Four bosons on a ring with a barrier

Four bosons (ħ = m = 1) move in the continuum on a ring of circumference 12, with −6 ≤ x ≤ 6, in the potential v(x) = 0.2χ[−0.5, 0.5], where χ is 1 on its interval and 0 elsewhere. They have the Gaussian repulsion w(r) = exp(−4r²) along the chord r = (12/π)|sin(πΔx/12)|. E is the lowest level without flux. What does a flux Φ of half a quantum do?

Bounds, including those on one-particle levels, are rounded outwards (lower ones down, upper ones up). Gaps come from the printed numbers.

The lowest one-particle levels are:
Φ | orbital | free wavenumber | energy to first order in v | certified at least
0 | 1 | 0 | 0 + 0.017 | 0.012
0 | 2, 3 | ±(1/6)π | 0.137 + 0.017 ± 0.016 | 0.137, 0.168
0 | 4, 5 | ±(1/3)π | 0.548 + 0.017 ± 0.014 | 0.551, 0.579
½ | 1, 2 | ±(1/12)π | 0.034 + 0.017 ± 0.016 | 0.034, 0.061
Dropping w gives E ≥ 4 × 0.012 = 0.048.

A preliminary trial state gives E ≤ 0.37. Bazley's inequality w ≥ P[P(w + c)⁻¹P]⁻¹P − c holds for any projection P and shift c > 0. If P keeps the orbital products with energy under the cutoff 0.37 + 6c, all others stay at or above 0.37, and a finite matrix gives the bound. Projected singly, the pairs in the orbitals (1,1,1,1), even or odd under exchange, would trade means for harmonic means:
pair | number | ⟨w⟩ | 1/⟨1/(w + 0.05)⟩ − 0.05
(1,1) even | 6 | 0.079 | 0.009
First order is about 0.048 + 6 × 0.079 ≈ 0.522. The cutoff 0.67 keeps 16 states and gives 0.116. The best trial state's main configurations in the first eight orbitals have these uncertified weights.
orbitals | energy | in that matrix's lowest state | in the best trial state
(1,1,1,1) | 4 × 0.012 = 0.048 | 0.9805 | 0.7890
(1,1,2,2) | 2 × 0.012 + 2 × 0.137 = 0.298 | 0.0090 | 0.0714
(1,1,1,3) | 3 × 0.012 + 0.168 = 0.204 | 0.0056 | 0.0515
(1,1,3,3) | 2 × 0.012 + 2 × 0.168 = 0.360 | 0.0048 | 0.0417
(1,1,4,4) | 2 × 0.012 + 2 × 0.551 = 1.126 | left out | 0.0084
(1,2,3,4) | 0.012 + 0.137 + 0.168 + 0.551 = 0.868 | left out | 0.0074
(1,1,5,5) | 2 × 0.012 + 2 × 0.579 = 1.182 | left out | 0.0072
all others | – | 0.0001 | 0.0234

Rayleigh–Ritz gives upper bounds, and gaps are relative to w's effect, 0.302.
c | cutoff | states | lower | upper | gap | time
0.05 | 0.67 | 16 | 0.11 | 0.42 | 103% | 30 ms
0.15 | 1.27 | 39 | 0.20 | 0.38 | 60% | 30 ms
0.3 | 2.17 | 108 | 0.24 | 0.37 | 43% | 40 ms
0.7 | 4.57 | 376 | 0.318 | 0.353 | 12% | 90 ms
1.5 | 9.37 | 1414 | 0.339 | 0.350 | 3.6% | 1.0 s
At the fixed cutoff 4.57, c = 0.035 gives 0.205, c = 0.35 gives 0.298, c = 0.7 gives 0.318 and c = 0.77 gives only the omitted states' 4.57 − 6 × 0.77 = −0.05. Altogether 0.339 ≤ E ≤ 0.350.

The same method encloses the other state.
state | bound without w | main orbitals and weight | lower | upper | minus E
lowest level at Φ = ½ | 0.136 | (1,1,2,2), 50% | 0.4689 | 0.4789 | [0.1189, 0.1399]
The flux raises the ground state by between 0.1189 and 0.1399.

Other repulsions give:
w | ground state at Φ = 0 | at Φ = ½ | shift
0.1 exp(−4r²) | [0.09260, 0.09325] | [0.19752, 0.19829] | [0.10427, 0.10569]
0.25 exp(−4r²) | [0.1470, 0.1503] | [0.2622, 0.2697] | [0.1119, 0.1227]
0.5 exp(−4r²) | [0.2198, 0.2293] | [0.338, 0.358] | [0.1087, 0.1382]
1.5 exp(−4r²) | [0.392, 0.446] | [0.521, 0.575] | [0.075, 0.183]